Interstitial ordering on the simple cubic lattice, with a hard core, V₅, V₆, V₇ and V₈

The infinite simple cubic lattice consists of the integer points (x, y, z), with metric R² = x² + y² + z². Each site has an occupation n = 0 or 1, and H = Σ V nᵢnⱼ, counting each pair once, with couplings labelled by symmetry class. No two particles may form a pair of class 1, 2, 3 or 4. The particles model guest atoms in the large cages of a perovskite framework, ignoring any lower symmetry of the host.

class | R² | example | pairs per site
1 | 1 | (0,0,0) to (1,0,0) | 3
2 | 2 | (0,0,0) to (1,1,0) | 6
3 | 3 | (0,0,0) to (1,1,1) | 4
4 | 4 | (0,0,0) to (2,0,0) | 3
5 | 5 | (0,0,0) to (2,1,0) | 12
6 | 6 | (0,0,0) to (2,1,1) | 12
7 | 8 | (0,0,0) to (2,2,0) | 6
8 | 9 | (0,0,0) to (2,2,1) | 12

Bound the least energy per site E₀ at each filling θ from 0 to close packing, for (V₅, V₆, V₇, V₈) = (20, −20, 16, 5), (8, −1, 4, 8) and (4, 1, 2, 1).

With spatial averages θ = ⟨n⟩ and P = ⟨nᵢnⱼ⟩, the energy per site is E = 12V₅P₅ + 12V₆P₆ + 6V₇P₇ + 12V₈P₈. An inequality that holds in every state of a small cluster can be averaged over all the cluster's symmetry images. That makes it a linear constraint on these moments in any configuration, periodic or not. Below, a, b, c, … are the values on a cluster's sites, in order, and brackets give the classes of their pairs. Coexisting domains of two structures attain the chord between their points (θ, E). Kanamori's method proves a chord to be E₀ by writing E minus the chord as a sum of nonnegative terms.

For (20, −20, 16, 5), E = 240P₅ − 240P₆ + 96P₇ + 60P₈. A search of periodic cells suggests these structures, with moments (θ, P₅, P₆, P₇, P₈):
I: the empty lattice; (0, 0, 0, 0, 0); E = 0
II: particles only where 3x + 5y − z ≡ 0 mod 12 (12-site cell); (1/12, 0, 1/36, 1/72, 0); E = −16/3
III: particles only where 4x − y − 2z ≡ 0 mod 9 (9-site cell); (1/9, 1/36, 1/36, 0, 0); E = 0

On the 5-site cluster a (0,0,0), b (2,0,0), c (0,2,0), d (2,2,0), e (1,1,2) [ab, ac, bd, cd excluded; ae, be, ce, de in class 6; ad, bc in 7], the integer N = a+b+c+d−e has ⟨N⟩ = 3θ and ⟨N²⟩ = 5θ − 8P₆ + 4P₇, so N(N−1) ≥ 0 gives L₁ = θ − 4P₆ + 2P₇ ≥ 0.
On the 16-site cluster a (0,0,−1), b (1,0,−1), c (0,1,−1), d (1,1,−1), e (0,−1,0), f (1,−1,0), g (−1,0,0), k (2,0,0), l (−1,1,0), m (2,1,0), o (0,2,0), p (1,2,0), r (0,0,1), s (1,0,1), t (0,1,1), u (1,1,1), add these lines, whose means follow the arrows:
  a + b + c + d + r + s + t + u → 8θ
  −(as + at + br + bu + cr + cu + ds + dt) → −8P₅
  −(am + ap + bl + bo + cf + ck + de + dg + eu + ft + gu + kt + ls + mr + os + pr) − 2(au + bt + cs + dr) → −24P₆
Over 139 allowed states the least sum is 0, so L₂ = θ − P₅ − 3P₆ ≥ 0.
Chord I–II is exact, as E + 64θ = 48L₁ + 16L₂ + 256P₅ + 60P₈ ≥ 0.
On a (0,0,−1), b (−1,−1,0), c (0,−1,0), d (1,−1,0), e (−1,0,0), f (0,0,0), g (1,0,0), k (−1,1,0), l (0,1,0), m (1,1,0), o (0,−1,1), p (−1,0,1), r (0,0,1), s (1,0,1), t (0,1,1), add:
  −(a + b + c + d + e + f + g + k + l + m + o + p + r + s + t) → −15θ
  ao + ap + as + at + bg + bl + ck + cm + ct + de + dl + em + es + gk + gp + lo → 16P₅
  bs + bt + dp + dt + ko + ks + mo + mp → 8P₆
  bm + dk → 2P₇
Over 42 allowed states the least sum is −1, so L₃ = 1 − 15θ + 16P₅ + 8P₆ + 2P₇ ≥ 0.
Chord II–III is exact, as E − (192θ − 64/3) = (80/3)L₁ + (304/3)L₂ + (64/3)L₃ + 60P₈ ≥ 0.
On a (0,−1,0), b (−1,0,0), c (1,0,0), d (0,1,0), e (0,0,2) [ab, ac, ad, bc, bd, cd excluded; ae, be, ce, de in 5], N = a+b+c+d−e has ⟨N⟩ = 3θ and ⟨N²⟩ = 5θ − 8P₅, so N(N−1) ≥ 0 gives L₄ = θ − 4P₅ ≥ 0.
On a (0,0,0), b (1,0,0), c (0,1,0), d (2,2,0), e (0,0,1), f (1,0,1), g (0,1,1), add:
  d → θ
  −(bd + cd) → −2P₅
  −(df + dg) → −2P₆
  −ad → −P₇
  −de → −P₈
Over 14 allowed states the least sum is 0, so L₅ = θ − 2P₅ − 2P₆ − P₇ − P₈ ≥ 0.
Also 1/9 − θ = (4/27)L₂ + (1/9)L₃ + (8/27)L₄ + (2/9)L₅ + (2/9)P₈, so III is close-packed.

So at chemical potential μ the ground state has θ = 1/12 for −64 < μ < 192. A linear program at fixed θ also bounds E₀, starting from the range that the one-site moment leaves each term alone (Fréchet's inequalities). The table gives its bound at the θ of II and III as larger clusters are admitted, and the worst gap there, relative to |E| = 16/3 of II.

θ | 1/12 | 1/9 | gap
each term alone (Fréchet) | −20 | −80/3 | 500%
plus L on ≤ 5 sites | −7 | −28/3 | 175%
plus L on ≤ 7 sites | −11/2 | −22/3 | 138%
plus L on ≤ 15 sites | −11/2 | 0 | 3.1%
plus L on ≤ 16 sites | −16/3 | 0 | 0

For (8, −1, 4, 8), E = 96P₅ − 12P₆ + 24P₇ + 96P₈. The candidates are:
I: θ = 0, E = 0
IV: particles only where 5x − y + 3z ≡ 0 mod 14 (14-site cell); (1/14, 0, 1/56, 0, 0); E = −3/14
II: θ = 1/12, E = 0
III: θ = 1/9, E = 7/3

Chord I–IV is exact, as E + 3θ = 3L₁ + 96P₅ + 18P₇ + 96P₈ ≥ 0.
On a (0,0,0), b (1,0,0), c (2,0,0), d (0,1,0), e (1,1,0), f (2,1,0), g (0,2,0), k (1,2,0), l (2,2,0), m (0,0,1), o (1,0,1), p (2,0,1), r (0,1,1), s (1,1,1), t (2,1,1), u (0,2,1), v (1,2,1), w (2,2,1), add:
  −(a + b + c + d + e + f + g + k + l + m + o + p + r + s + t + u + v + w) → −18θ
  af + ak + ap + au + bg + bl + bv + cd + ck + cm + cw + dl + dt + fg + fr + gm + gw + ko + lp + lu + mt + mv + ou + ow + pr + pv + rw + tu → 28P₅
  at + av + bu + bw + cr + cv + dp + dw + fm + fu + go + gt + km + kp + lo + lr → 16P₆
  al + cg + mw + pu → 4P₇
  aw + cu + gp + lm → 4P₈
Over 97 allowed states the least sum is −1, so L₆ = 1 − 18θ + 28P₅ + 16P₆ + 4P₇ + 4P₈ ≥ 0.
Chord IV–II is exact, as E − (18θ − 3/2) = 9L₁ + (3/2)L₆ + 54P₅ + 90P₈ ≥ 0.
Chord II–III is exact, as E − (84θ − 7) = 5L₁ + 16L₂ + 7L₃ + 96P₈ ≥ 0.
So θ = 1/14 for −3 < μ < 18 and θ = 1/12 for 18 < μ < 84. At θ = 1/9 the linear program's bound, with Fréchet's inequalities always kept, drops from 7/3 to 7/5 without L₃. No other single L matters there.

For (4, 1, 2, 1), E = 48P₅ + 12P₆ + 12P₇ + 12P₈. The candidates are:
I: θ = 0, E = 0
V: particles only at (0,0,0), with periods (3,−1,0), (1,0,3), (0,3,1) (26-site cell); (1/26, 0, 0, 0, 0); E = 0
IV: θ = 1/14, E = 3/14
II: θ = 1/12, E = 1/2
III: θ = 1/9, E = 5/3

Chord I–V is exact, as E = 48P₅ + 12P₆ + 12P₇ + 12P₈ ≥ 0.
On a (0,0,0), b (1,0,0), c (2,0,0), d (0,1,0), e (1,1,0), f (2,1,0), g (0,2,0), k (1,2,0), l (2,2,0), m (0,0,1), o (1,0,1), p (2,0,1), r (0,1,1), s (1,1,1), t (2,1,1), u (0,2,1), v (1,2,1), w (2,2,1), β (1,0,2), γ (0,1,2), ζ (1,1,2), η (2,1,2), κ (1,2,2), add:
  −(a + b + c + d + e + f + g + k + l + m + o + p + r + s + t + u + v + w + β + γ + ζ + η + κ) → −23θ
  af + ak + ap + au + aβ + aγ + bg + bl + bv + bζ + cd + ck + cm + cw + cβ + cη + dl + dt + dζ + eβ + eγ + eη + eκ + fg + fr + fζ + gm + gw + gγ + gκ + ko + kζ + lp + lu + lη + lκ + mt + mv + ou + ow + oκ + pr + pv + rw + rη + tu + tγ + vβ → 48P₅
  at + av + aζ + bu + bw + bγ + bη + cr + cv + cζ + dp + dw + dβ + dκ + fm + fu + fβ + fκ + go + gt + gζ + km + kp + kγ + kη + lo + lr + lζ + mη + mκ + pγ + pκ + uβ + uη + wβ + wγ → 36P₆
  al + bκ + cg + dη + fγ + kβ + mw + pu → 8P₇
  aw + aη + aκ + cu + cγ + cκ + gp + gβ + gη + lm + lβ + lγ → 12P₈
Over 252 allowed states the least sum is −1, so L₇ = 1 − 23θ + 48P₅ + 36P₆ + 8P₇ + 12P₈ ≥ 0.
Chord V–IV is not proved: E − ((13/2)θ − 13/46) = (13/46)L₇ + (792/23)P₅ + (42/23)P₆ + (224/23)P₇ + (198/23)P₈ ≥ 0 falls 3/92 short, at moments (1/23, 0, 0, 0, 0) for which no structure was found.
Chord IV–II is exact, as E − (24θ − 3/2) = 3L₁ + (3/2)L₆ + 6P₅ + 6P₈ ≥ 0.
Chord II–III is exact, as E − (42θ − 3) = 3L₁ + 3L₃ + 12P₈ ≥ 0.
So θ = 1/12 for 24 < μ < 42. This leaves out the structures next to an unproved chord. At θ = 1/9 the linear program's bound drops from 5/3 to 19/15 without L₃. No other single L matters there.

The searches whose results were kept took 2 s, with candidate clusters and inequalities already listed.